Three strictly correlated electrons in a nanocrystal of 10 cubes

In continuous space, the density ρ is constant on unit cubes, listed with their lowest corners: A (0,1,0) 0.1, B (0,1,1) 0.1, C (1,1,1) 0.2, D (2,1,1) 0.9, E (2,2,1) 0.2, F (1,0,2) 0.1, G (1,1,2) 0.2, H (2,1,2) 0.2, J (1,2,2) 0.8, K (2,2,2) 0.2. Pairs at distance d repel with w = 1/√(d² + 1). V is the least mean repulsion of any plan, a joint distribution of the 3 positions with density ρ.

Bounds on V are rounded outwards (lower ones down, upper ones up), and the constant κ is rounded up. Gaps come from the printed numbers.

With ∫rρ = (5.8, 5.6, 5.9) and ∫r²ρ = 37.00, the mean d² of a pair is at most (37.00 − 99.81/3) = 3.73, which would need a fixed centre of mass. As w is falling and convex in d², V ≥ 1.379.

A plan on cell centres becomes a continuous one, with the same distances, when all particles slide together across their cells. This one gives V ≤ 1.652:
probability | cells | d² | repulsion, rounded
0.1 | ADJ | 5, 6, 3 | 0.4082 + 0.3780 + 0.5000 = 1.2862
0.1 | BDJ | 4, 3, 3 | 0.4472 + 0.5000 + 0.5000 = 1.4472
0.1 | CDJ | 1, 2, 3 | 0.7071 + 0.5774 + 0.5000 = 1.7845
0.1 | CEJ | 2, 2, 2 | 0.5774 + 0.5774 + 0.5774 = 1.7322
0.1 | DEJ | 1, 3, 2 | 0.7071 + 0.5000 + 0.5774 = 1.7845
0.1 | DFJ | 3, 3, 4 | 0.5000 + 0.5000 + 0.4472 = 1.4472
0.2 | DGK | 2, 2, 2 | 0.5774 + 0.5774 + 0.5774 = 1.7322
0.2 | DHJ | 1, 3, 2 | 0.7071 + 0.5000 + 0.5774 = 1.7845

For a lower bound, take any plan and round each coordinate up or down at random, independently and without bias, to a mesh of spacing h. That adds a variance of h²/6 on average, so if w″ ≤ κ the repulsion rises by at most κh²/6 for each pair and axis, or 3κh²/2 in all. Here w″ peaks at d² = 1.5, and κ = 0.203 suffices. Whatever the plan, each cell's weight goes equally to its corners, giving node occupations m. So for any potential u on the nodes, the rounded plan costs at least the mesh bound, Σmu + min(repulsion − Σu), minimized over all their configurations. For h = 1, with an optimal u rounded:
y = 1, z = 0, x = 0, 1: m = 0.0125, 0.0125; u = 0, 0.096
y = 2, z = 0, x = 0, 1: m = 0.0125, 0.0125; u = 0.011, 0.121
y = 1, z = 1, x = 0, 1, 2, 3: m = 0.025, 0.05, 0.1375, 0.1125; u = 0.096, 0.276, 0.368, 0.257
y = 2, z = 1, x = 0, 1, 2, 3: m = 0.025, 0.05, 0.1625, 0.1375; u = 0.117, 0.346, 0.476, 0.326
y = 3, z = 1, x = 2, 3: m = 0.025, 0.025; u = 0.305, 0.21
y = 0, z = 2, x = 1, 2: m = 0.0125, 0.0125; u = 0.137, 0.191
y = 1, z = 2, x = 0, 1, 2, 3: m = 0.0125, 0.075, 0.2, 0.1375; u = 0.137, 0.347, 0.477, 0.347
y = 2, z = 2, x = 0, 1, 2, 3: m = 0.0125, 0.1625, 0.3375, 0.1875; u = 0.168, 0.477, 0.676, 0.458
y = 3, z = 2, x = 1, 2, 3: m = 0.1, 0.15, 0.05; u = 0.325, 0.435, 0.305
y = 0, z = 3, x = 1, 2: m = 0.0125, 0.0125; u = 0.093, 0.134
y = 1, z = 3, x = 1, 2, 3: m = 0.0375, 0.0625, 0.025; u = 0.257, 0.326, 0.235
y = 2, z = 3, x = 1, 2, 3: m = 0.125, 0.175, 0.05; u = 0.326, 0.456, 0.307
y = 3, z = 3, x = 1, 2, 3: m = 0.1, 0.125, 0.025; u = 0.21, 0.307, 0.19
Rounded down, Σmu is 1.1741 and the minimum is 0.1334, with particles at (1, 2, 1), (3, 2, 2) and (1, 1, 3).

Finer meshes, with upper bounds from sliding plans across cells of side h (the best of which stands for V in gap/V), give
h | nodes | mesh bound | 3κh²/2, rounded up | V ≥ | V ≤ | gap/V | time
1 | 38 | 1.307 | 0.305 | 1.002 | 1.652 | 44% | 0.03 s
1/2 | 171 | 1.415 | 0.077 | 1.338 | 1.496 | 11% | 0.5 s
1/3 | 460 | 1.438 | 0.034 | 1.404 | 1.475 | 4.8% | 7 s

Averages over the finest plan (uncertified):
one electron in | the others' centre | nearest neighbour
A, around (0.5, 1.5, 0.5) | (2.1, 1.9, 2.2) | 2.3
B, around (0.5, 1.5, 1.5) | (2.4, 1.9, 2.1) | 1.9
C, around (1.5, 1.5, 1.5) | (2.2, 2.1, 2.3) | 1.5
D, around (2.5, 1.5, 1.5) | (1.6, 2.0, 2.2) | 1.5
E, around (2.5, 2.5, 1.5) | (1.8, 1.7, 2.2) | 1.5
F, around (1.5, 0.5, 2.5) | (2.1, 2.2, 1.9) | 1.9
G, around (1.5, 1.5, 2.5) | (2.3, 2.1, 1.7) | 1.6
H, around (2.5, 1.5, 2.5) | (1.7, 2.1, 1.8) | 1.5
J, around (1.5, 2.5, 2.5) | (2.1, 1.6, 1.7) | 1.6
K, around (2.5, 2.5, 2.5) | (1.7, 1.6, 1.7) | 1.6